Glauber dynamics of the Ising antiferromagnet in a field on the cubic lattice

Every site of the cubic lattice (each site has 6 neighbours) has a spin + or −. A configuration's weight has a factor 3/4 per bond with equal spins and 2 per +. At rate 1 each site is redrawn given the rest. Bound the generator's least nonzero decay rate Δ, for all large periodic systems whose sides are multiples of 6 cells.

All bounds and ranges are rounded outwards (lower limits down, upper ones up). The percentage width comes from the printed bounds.

Dobrushin's bound. A one-site difference between two coupled copies heals at rate 1. It spreads to a neighbour no faster than its influence, the total variation by which it changes that neighbour's law. So Δ ≥ 1 − Σ influence. Throughout, outside neighbours are treated as independent, even if shared or adjacent, which only adds cases. A site's law, as one neighbour (the partner) changes, with one row for each value of its odds:
other neighbours | odds +:− without the partner | P(+) if the partner is +, − | influence (decimals rounded up)
+++++ | 243:512 | 729/2777, 81/209 | 0.1251
++++− | 27:32 | 81/209, 9/17 | 504/3553
+++−− | 3:2 | 9/17, 2/3 | 7/51
++−−− | 8:3 | 2/3, 32/41 | 14/123
+−−−− | 128:27 | 32/41, 512/593 | 0.0830
−−−−− | 2048:243 | 512/593, 8192/8921 | 0.0549
With the largest influences rounded up, 1 − (6·0.1419) gives Δ ≥ 0.1486.

Pairs. Minus the generator is a sum H of projectors hₓ = 1 − (conditional average over site x), which commute unless adjacent, so H² ≥ H + Σ{h,h′} over bonds. Also {h,h′} ≥ −c(h + h′), with c the two sites' maximal correlation given the rest. The largest distinct values:
their odds without each other | joint weights | c²
27:32, 27:32 | [[729,1152], [1152,1024]] | 580608²/(1881·2176·1881·2176) = 0.02012
So the largest c equals the largest influence, and this gains nothing on Dobrushin.

The coefficient of h may depend on the other sites, which h leaves alone. An exact check shows {h,h′} + ah + a′h′ ≥ 0 with these a, listed by the site's odds without its partner, for partner +, −:
243:512 → 0.131, 0.123; 2048:243 → 0.048, 0.131; 27:32 → 0.133, 0.15; 128:27 → 0.072, 0.148; 3:2 → 0.122, 0.163; 8:3 → 0.099, 0.161
Over its bonds, a site's a add up to 6·0.131 = 0.786 amid ++++++; 0.123 + 5·0.133 = 0.788 amid +++++−; 2·0.15 + 4·0.122 = 0.788 amid ++++−−; 3·0.163 + 3·0.099 = 0.786 amid +++−−−; 2·0.072 + 4·0.161 = 0.788 amid ++−−−−; 0.048 + 5·0.148 = 0.788 amid +−−−−−; 6·0.131 = 0.786 amid −−−−−−. The largest possible sum is 0.788, so Δ ≥ 0.212.

Clusters. A semidefinite program shares the products in H² among the bonds and the connected sets of k sites, so that each set's Σb{h,h′} + Σah is ≥ 0 for every boundary. Then Δ ≥ 1 − Σa, summed over the sets that contain a site.
k | shapes | boundary cases | Δ ≥ (each a constant) | Δ ≥ (each a depends on the neighbours) | unknowns in the latter | seconds
2 | 1 | 21 | 0.1488 | 0.215 | 12 | 0.02
3 | 1 | 126 | 0.156 | 0.227 | 41 | 0.2
4 | 3 | 830 | 0.163 | 0.231 | 95 | 5
Without the positive products of non-neighbours, k = 4 gives 0.227.

Upper bound. Δ ≤ ⟨H²⟩/⟨H⟩ for any test function. Take Σεₓuₓ, with u = 1, −1 on +, − and ε alternating in sign. With dₓ = hₓuₓ, the ratio is 1 + 2Σ_bonds Re(ε*ε′)⟨dd′⟩/Σ_sites |ε|²⟨d²⟩. Each average lies between its extremes over all boundary conditions of a surrounding patch:
patch | ⟨d²⟩ | ⟨dd′⟩ | Δ ≤
12 sites (0.01 s) | 0.651 to 0.924 | 0.077 to 0.125 | 0.500
14 sites (0.02 s) | 0.663 to 0.921 | 0.079 to 0.125 | 0.486
20 sites (0.7 s) | 0.696 to 0.907 | 0.083 to 0.122 | 0.451
Per cell, the last is 1 + (−6·0.083)/(0.907). So 0.231 ≤ Δ ≤ 0.451, a width of 49% of the upper bound.